Bounds on ground-state correlations in the spinless t–V model on the chain at n = 1/2

Spinless fermions move on an infinite one-dimensional lattice. The bonds are j–(j+1). Each site has two bonds.

  H = Σ_bonds [−t T_ij + V q_i q_j],

with T_ij = c†_i c_j + h.c. and q_i = n_i − ½. Here t = 1 and V = 1. There are n = 1/2 fermions per site, and e is the ground-state energy per site. What can be proved about ⟨q_0 q_1⟩ and ⟨T_01⟩ and about other local means, in any ground state averaged over the translations and point symmetries of H?

Bounds and proved ranges are rounded outwards (lower ends down, upper ends up), and a tiny safety margin can shift even round values. Percentages and ratios come from the printed numbers.

Averaging also over the particle–hole symmetry changes none of the means bounded here. The state's expectation values (moments) have the given density, and obey four more kinds of constraint. Minimizing and maximizing a mean over all symmetric moments that do so is a semidefinite program, whose dual certifies the range.

Positivity: ⟨O†O⟩ ≥ 0 for every O on one bond, and for all linear combinations of the following. Operators are taken from windows: those of radius 0 to 15, counted in bonds, around the sites 0 1 2 3 4 5 6 7 hold 8, 10, 12, 14, …, 36 and 38 sites. The largest supplies c_i. That of radius 6 supplies n_i; c†_i c_j; c_i c_j; q_i c_j; c†_i c_j c_k; q_i c_l. Here a pair i, j is a bond; a triple i, j, k is any three connected sites; l is two bonds from i. Adjoints are included. Positivity is also imposed for all O on the sites 0 1 2 3 4 5. These involve 464 moments and give e ≥ −0.75457.

Energy: a ground state lies below every trial state. Uncorrelated sites, filled at random, have energy 0. A Hartree–Fock state in a doubled cell (densities that differ by up to 0.17 on equivalent sites) gives e ≤ −0.73879. Matrix-product states of bond dimension 16 and 40 give e ≤ −0.74988 and −0.74999. So the moments' energy is held below −0.74999.

Stationarity: ⟨[H, O]⟩ = 0 for every number-conserving O. A search among O of low degree gave three independent equations with no new moments, raising the bound to −0.75443.

Stability: the state is a ground state of H − μN for some chemical potential μ, so ⟨O†[H − μN, O]⟩ ≥ 0. This is imposed for linear combinations of one-site operators from the window of radius 6. Particle–hole symmetry allows μ = 0, so they may add or remove particles. For Hermitian O it is the sum rule ⟨[O, [H, O]]⟩ ≥ 0:
  O = q_0 gives 2⟨T_01⟩ ≥ 0.

The table has the proved ranges as constraints are added, and then as some are weakened again.
constraints | ⟨q_0 q_1⟩ | ⟨T_01⟩ | seconds
single bonds and energy | −0.2500 to −0.0833 | 0.4999 to 1.0000 | <0.1
positivity and energy | −0.1452 to −0.1150 | 0.6048 to 0.6350 | 4
+ stationarity | −0.1337 to −0.1214 | 0.6163 to 0.6286 | 4
+ stability | −0.1337 to −0.1214 | 0.6163 to 0.6286 | 3
all four, with the mean-field ceiling −0.73879 | −0.1383 to −0.1126 | 0.6005 to 0.6287 | 3
no energy ceiling | −0.1611 to −0.1055 | 0.4723 to 0.6287 | 3
no energy ceiling and no stability | −0.1793 to 0.2500 | −0.6259 to 0.6287 | 3
For ⟨q_0 q_1⟩, stationarity narrows the range by 59%. With no ceiling it is 4.5 times as wide, and there stability cuts 87% of the range. For ⟨T_01⟩, stationarity narrows the range by 59%. With no ceiling it is 13 times as wide, and there stability cuts 88% of the range.

With all constraints, the proved ranges are these, beside uncertified values.
mean | bonds apart | proved range | best trial state | mean field
⟨T_01⟩ | 1 | 0.6163 to 0.6286 | 0.6250 | 0.6318
⟨T_03⟩ | 3 | −0.211 to −0.182 | −0.198 | −0.203
⟨q_0 q_1⟩ | 1 | −0.1337 to −0.1214 | −0.1250 | −0.1070
⟨q_0 q_2⟩ | 2 | 0.021 to 0.039 | 0.027 | 0.005
⟨q_0 q_3⟩ | 3 | −0.045 to −0.015 | −0.024 | −0.017
⟨q_0 q_4⟩ | 4 | −0.006 to 0.035 | 0.011 | 0.006

The ranges exclude the mean-field value of ⟨T_01⟩, ⟨q_0 q_1⟩ and ⟨q_0 q_2⟩. The energy itself is known to 0.59% of the 0.74999 gained over the uncorrelated sites: −0.75443 ≤ e ≤ −0.74999.